Barta's rule for spinless fermions on a graph of six sites and twelve bonds

The bonds ⟨ij⟩ are 1–2, 1–3, 1–4, 2–3, 2–4, 2–5, 2–6, 3–4, 3–5, 3–6, 4–5, 4–6. N fermions have H = Σ [V nᵢnⱼ − t(cᵢ†cⱼ + cⱼ†cᵢ)]. Does Barta's rule, that E₀ ≥ min Hψ/ψ for positive ψ, apply to the lowest level E₀ of the sector named? Enclose that level.
  (a) N = 4; t = −1 on 2–3, 2–4, 3–4 and 1 elsewhere; V = −2 on 2–3, 2–4, 3–4 and −4 elsewhere; even under the site swap (1 5)(2 3) and odd under the site swap (1 5)
  (b) N = 4; t = −2; V = −1; even under the site swap (1 5)(2 3) and odd under the site swap (1 5)
  (c) N = 4; t = 2 on 2–3, 2–4, 3–4 and 3 elsewhere; V = 1 on 2–3, 2–4, 3–4 and 4 elsewhere; even under the site swap (1 5)(2 3) and odd under the site swap (1 5)

Bounds are rounded outwards (lower ones down, upper ones up). Percentages come from the rounded numbers as printed.

(a) Label each site by its occupation, and order the creation operators by site. A symmetry relabels them, and reordering gives a sign. The amplitudes (with their weights) are ψ₁ on 111100 (2), ψ₂ on 111010 (1), ψ₃ on 111001 (2), ψ₄ on 110110 (2), ψ₅ on 110101 (4), ψ₆ on 110011 (2). Configurations unrelated to these vanish in this sector. The weight w counts the configurations that share an amplitude, up to a sign. H is symmetric for the squared norm Σ wψ², and ⟨H⟩ = Σ wψ(Hψ)/Σ wψ². Now
  (Hψ)₁ = −18ψ₁ − ψ₂ − ψ₃ + 2ψ₄ + 2ψ₅
  (Hψ)₂ = −2ψ₁ − 18ψ₂ + 2ψ₄ + 2ψ₆
  (Hψ)₃ = −ψ₁ − 18ψ₃ + 2ψ₅ − 2ψ₆
  (Hψ)₄ = 2ψ₁ + ψ₂ − 19ψ₄ + ψ₆
  (Hψ)₅ = ψ₁ + ψ₃ − 19ψ₅ − ψ₆
  (Hψ)₆ = ψ₂ − 2ψ₃ + ψ₄ − 2ψ₅ − 13ψ₆
The rule needs every off-diagonal element of H to be negative or zero. Around ψ₄ → ψ₂ → ψ₆ → ψ₄ the elements are 1, 2, 1. An odd number are positive, and changing the signs of amplitudes keeps the elements' product. So they cannot all be made negative, and the rule does not apply.

For an upper bound, ψ = (9, 8, 4, −8, −4, 0) has Hψ = (−198, −178, −89, 178, 89, 0) and ⟨H⟩ = (−3564 − 1424 − 712 − 2848 − 1424)/(162 + 64 + 32 + 128 + 64) = −22.16. Yet (1, 3, 3, 3, 2, 1) goes to (−14, −48, −53, −51, −35, −17), from which the rule would give the false E₀ ≥ −53/3.

Making every off-diagonal element negative can only lower E₀, as replacing ψ by |ψ| shows, and then the rule holds. That matrix maps (11, 11, 7, 10, 6, 5) to (−248, −250, −159, −228, −137, −112), so E₀ ≥ −137/6 ≥ −22.8334. Completing squares keeps the signs:
  ⟨ψ|H + 89/4|ψ⟩ = (1/26)(8ψ₁ + 4ψ₂ + 13ψ₄ + 4ψ₆)² + (1/1092)(−56ψ₁ + 63ψ₂ + 24ψ₆)² + (1/114)(19ψ₁ − 12ψ₃ + 24ψ₅)² + (1/2869)(124ψ₃ + 151ψ₅ − 76ψ₆)² + (9/2114)(21ψ₃ − 8ψ₆)² + (211/14)ψ₆² ≥ 0,
so E₀ ≥ −89/4.

Hence −22.25 ≤ E₀ ≤ −22.16, a gap of 2.2% of the trial energy's depth below the best unsymmetrized configuration (at −18). Numerically (uncertified) E₀ ≈ −22.1623, so the lower bound has 97% of the slack.

(b) Now
  (Hψ)₁ = −6ψ₁ + 2ψ₂ + 2ψ₃ − 4ψ₄ − 4ψ₅
  (Hψ)₂ = 4ψ₁ − 5ψ₂ + 4ψ₄ − 4ψ₆
  (Hψ)₃ = 2ψ₁ − 5ψ₃ + 4ψ₅ + 4ψ₆
  (Hψ)₄ = −4ψ₁ + 2ψ₂ − 7ψ₄ − 2ψ₆
  (Hψ)₅ = −2ψ₁ + 2ψ₃ − 7ψ₅ + 2ψ₆
  (Hψ)₆ = −2ψ₂ + 4ψ₃ − 2ψ₄ + 4ψ₅ − 5ψ₆
Around ψ₄ → ψ₂ → ψ₆ → ψ₄ the elements are 2, −4, −2, so again the rule does not apply.

For an upper bound, ψ = (7, −6, −3, 6, 3, 0) has Hψ = (−96, 82, 41, −82, −41, 0) and ⟨H⟩ = (−1344 − 492 − 246 − 984 − 492)/(98 + 36 + 18 + 72 + 36) = −1779/130 ≤ −13.6846. Yet (1, 3, 1, 1, 1, 1) goes to (−6, −11, 5, −7, −5, −5), from which the rule would give the false E₀ ≥ −7.

With its off-diagonal elements made negative, H maps (7, 7, 5, 6, 4, 6) to (−106, −111, −79, −96, −64, −92), so E₀ ≥ −16. Better,
  ⟨ψ|H + 69/5|ψ⟩ = (4/55)(5ψ₁ + 11ψ₂ + 5ψ₄ − 5ψ₆)² + (2/495)(−45ψ₁ + 54ψ₄ − 10ψ₆)² + (4/35)(7ψ₁ + 5ψ₃ − 10ψ₅)² + (8/2415)(60ψ₃ + 69ψ₅ + 35ψ₆)² + (4/1035)(27ψ₃ + 10ψ₆)² + (164/15)ψ₆² ≥ 0,
so E₀ ≥ −69/5.

Hence −13.8 ≤ E₀ ≤ −13.6846, a gap of 1.5% of the trial energy's depth below the best unsymmetrized configuration (at −6). Numerically E₀ ≈ −13.6847, so the lower bound has over 99% of the slack.

(c) Now
  (Hψ)₁ = 15ψ₁ − 3ψ₂ − 3ψ₃ + 6ψ₄ + 6ψ₅
  (Hψ)₂ = −6ψ₁ + 17ψ₂ − 4ψ₄ + 6ψ₆
  (Hψ)₃ = −3ψ₁ + 17ψ₃ − 4ψ₅ − 6ψ₆
  (Hψ)₄ = 6ψ₁ − 2ψ₂ + 19ψ₄ + 3ψ₆
  (Hψ)₅ = 3ψ₁ − 2ψ₃ + 19ψ₅ − 3ψ₆
  (Hψ)₆ = 3ψ₂ − 6ψ₃ + 3ψ₄ − 6ψ₅ + 14ψ₆
Around ψ₂ → ψ₁ → ψ₄ → ψ₂ the elements are −6, 6, −2, so again the rule does not apply.

For an upper bound, ψ = (0, −2, 2, −1, 1, 3) has Hψ = (0, −12, 12, −6, 6, 15) and ⟨H⟩ = (24 + 48 + 12 + 24 + 90)/(4 + 8 + 2 + 4 + 18) = 11/2 = 5.5. Yet (1, 2, 2, 3, 1, 1) goes to (27, 22, 21, 62, 15, 11), from which the rule would give the false E₀ ≥ 21/2.

With its off-diagonal elements made negative, H maps (10, 11, 8, 7, 5, 11) to (21, 33, 20, 18, 16, 22), so E₀ ≥ 2. Better,
  ⟨ψ|H − 5|ψ⟩ = (1/3)(−3ψ₁ + 6ψ₂ − 2ψ₄ + 3ψ₆)² + (1/60)(15ψ₁ + 40ψ₄ + 12ψ₆)² + (1/35)(−20ψ₃ − 20ψ₅ + 21ψ₆)² + (1/154)(−21ψ₁ + 44ψ₃ − 68ψ₅)² + (5/88)(3ψ₁ + 16ψ₅)² + (79/8)ψ₁² ≥ 0,
so E₀ ≥ 5.

Hence 5 ≤ E₀ ≤ 5.5, a gap of 7.7% of the trial energy's depth below the best unsymmetrized configuration (at 12). Numerically E₀ ≈ 5.4861, so the lower bound has 97% of the slack.